Barta and Temple with polynomials for a linear-plus-quadratic potential in a ball

(a) A particle in the unit ball, with ψ = 0 on the boundary, has H = −∇² + V with V = 2r² − 2r (ħ²/2m = 1). E₀ is its lowest energy with angular momentum ℓ = 1. Enclose E₀.
(b) As in (a), with V = 2r² − 4r.

Bounds are rounded outwards (lower ones down, upper ones up), the second level without V is rounded down, and energy variances are rounded up. Gaps and percentages come from the rounded numbers as printed.

(a) Writing ψ = rYf(r), with Y a spherical harmonic, makes f a radial function in 5 dimensions, with ∇²f = f″ + 4f′/r and weight r⁴.

If f > 0 inside, Barta's inequality gives E₀ ≥ inf U, where U = Hf/f.

For f = (1 − r)(1 − r/2) = 1 − 3r/2 + r²/2, Hf = 6/r − 5 − 2r + 5r² − 4r³ + r⁴, and
  r(2 − r)(1 − r)(U − 17) = 12 − 44r + 47r² − 7r³ − 8r⁴ + 2r⁵ = (r − 2/3)²[2r(r − 4/3)² + (243/10 − 167r/9)] + (1369/270)(r − 18/37)² ≥ 0
so E₀ ≥ 17.

For f = (1 − r)(1 − r²/2) = 1 − r − r²/2 + r³/2, Hf = 4/r + 5 − 11r + 4r² − r³ − 2r⁴ + r⁵, and
  r(2 − r²)(U − 37/2) = 8 − 19r − 4r² + 45r³/2 + 2r⁴ − 2r⁵ = r(r − 2/3)²[(1 − r)(8/3 + 2r) + 119/6] + (841/32)(r − 16/29)² + 13r²/864 ≥ 0
so E₀ ≥ 37/2 = 18.5.

Without V the second level of this sector is j² > 59, with j the second zero of the Bessel function of order 3/2. As
  V + 1/2 = 1/2 − 2r + 2r² = 2(r − 1/2)² ≥ 0
H's second level is E₁ ≥ 59 − 1/2 > 58 = ρ. If E₁ ≥ ρ, then (H − E₀)(H − ρ) ≥ 0, so a state of mean energy η < ρ and variance σ² gives Temple's bounds η − σ²/(ρ − η) ≤ E₀ ≤ η.

For f = 1 − 7r²/3 + 4r³/3, (H − 20)f = 10/3 − 26r + 146r²/3 − 22r³ − 22r⁴/3 + 8r⁵/3. Averaging over the normalized measure, ⟨rⁿ⟩ = 5/(n + 5). Then
  ‖f‖² = ⟨1 − 14r²/3 + 8r³/3 + 49r⁴/9 − 56r⁵/9 + 16r⁶/9⟩ = 1 − 10/3 + 5/3 + 245/81 − 28/9 + 80/99 = 49/891
  (f, (H − 20)f) = ⟨10/3 − 26r + 368r²/9 + 388r³/9 − 1400r⁴/9 + 1070r⁵/9 − 110r⁶/9 − 16r⁷ + 32r⁸/9⟩ = 10/3 − 65/3 + 1840/63 + 485/18 − 7000/81 + 535/9 − 50/9 − 20/3 + 160/117 = −185/14742
  ‖(H − 20)f‖² = ⟨100/9 − 520r/3 + 9004r²/9 − 8032r³/3 + 31172r⁴/9 − 15680r⁵/9 − 3316r⁶/9 + 5240r⁷/9 − 572r⁸/9 − 352r⁹/9 + 64r¹⁰/9⟩ = 100/9 − 1300/9 + 45020/63 − 5020/3 + 155860/81 − 7840/9 − 16580/99 + 6550/27 − 220/9 − 880/63 + 64/27 = 614/6237
so η = 20 + (−185/14742)/(49/891) = 176325/8918 and σ² = (614/6237)/(49/891) − (2035/8918)² < 1.74. Thus E₀ ≥ 176325/8918 − 1.74/(58 − 176325/8918) > 19.726.

So 19.726 ≤ E₀ ≤ 19.772, a gap of 0.23% of the kinetic energy (20.2). Numerically (uncertified) E₀ ≈ 19.7565. On the same scale the lower bounds 17.000, 18.500 and 19.726 miss it by 14%, 6.2% and 0.15%, and the upper by 0.077%.

(b) For f = (1 − r)(1 − r/2) = 1 − 3r/2 + r²/2, Hf = 6/r − 5 − 4r + 8r² − 5r³ + r⁴, and
  r(2 − r)(1 − r)(U − 16) = 12 − 42r + 40r² − 10r⁴ + 2r⁵ = (r − 2/3)²[2r(r − 11/6)² + (1007/48 − 313r/18)] + (3481/432)(r − 34/59)² ≥ 0
so E₀ ≥ 16.

For f = (1 − r)(1 − r²/2) = 1 − r − r²/2 + r³/2, Hf = 4/r + 5 − 13r + 6r² − 3r⁴ + r⁵, and
  r(2 − r²)(U − 52/3) = 8 − 50r/3 − 8r² + 64r³/3 + 4r⁴ − 2r⁵ = r(r − 2/3)²[2r(1 − r) + (24 − 2r/3)] + (632/27)(r − 369/632)² + 13/632 ≥ 0
so E₀ ≥ 52/3 > 17.333.

As
  V + 2 = 2 − 4r + 2r² = 2(1 − r)² ≥ 0
H's second level is E₁ ≥ 59 − 2 = 57 = ρ.

For f = 1 − 7r²/3 + 4r³/3, (H − 19)f = 13/3 − 28r + 139r²/3 − 16r³ − 10r⁴ + 8r⁵/3. Averaging over the normalized measure, ⟨rⁿ⟩ = 5/(n + 5). Then
  ‖f‖² = ⟨1 − 14r²/3 + 8r³/3 + 49r⁴/9 − 56r⁵/9 + 16r⁶/9⟩ = 1 − 10/3 + 5/3 + 245/81 − 28/9 + 80/99 = 49/891
  (f, (H − 19)f) = ⟨13/3 − 28r + 326r²/9 + 496r³/9 − 1399r⁴/9 + 916r⁵/9 + 2r⁶ − 176r⁷/9 + 32r⁸/9⟩ = 13/3 − 70/3 + 1630/63 + 310/9 − 6995/81 + 458/9 + 10/11 − 220/27 + 160/117 = −1882/81081
  ‖(H − 19)f‖² = ⟨169/9 − 728r/3 + 10670r²/9 − 8200r³/3 + 26605r⁴/9 − 8096r⁵/9 − 820r⁶ + 5104r⁷/9 + 44r⁸/3 − 160r⁹/3 + 64r¹⁰/9⟩ = 169/9 − 1820/9 + 53350/63 − 5125/3 + 133025/81 − 4048/9 − 4100/11 + 6380/27 + 220/39 − 400/21 + 64/27 = 1003/11583
so η = 19 + (−1882/81081)/(49/891) = 82839/4459 and σ² = (1003/11583)/(49/891) − (1882/4459)² < 1.4. Thus E₀ ≥ 82839/4459 − 1.4/(57 − 82839/4459) > 18.541.

So 18.541 ≤ E₀ ≤ 18.578, a gap of 0.18% of the kinetic energy (20.2). Numerically (uncertified) E₀ ≈ 18.5715. On the same scale the lower bounds 16.000, 17.333 and 18.541 miss it by 13%, 6.1% and 0.15%, and the upper by 0.032%.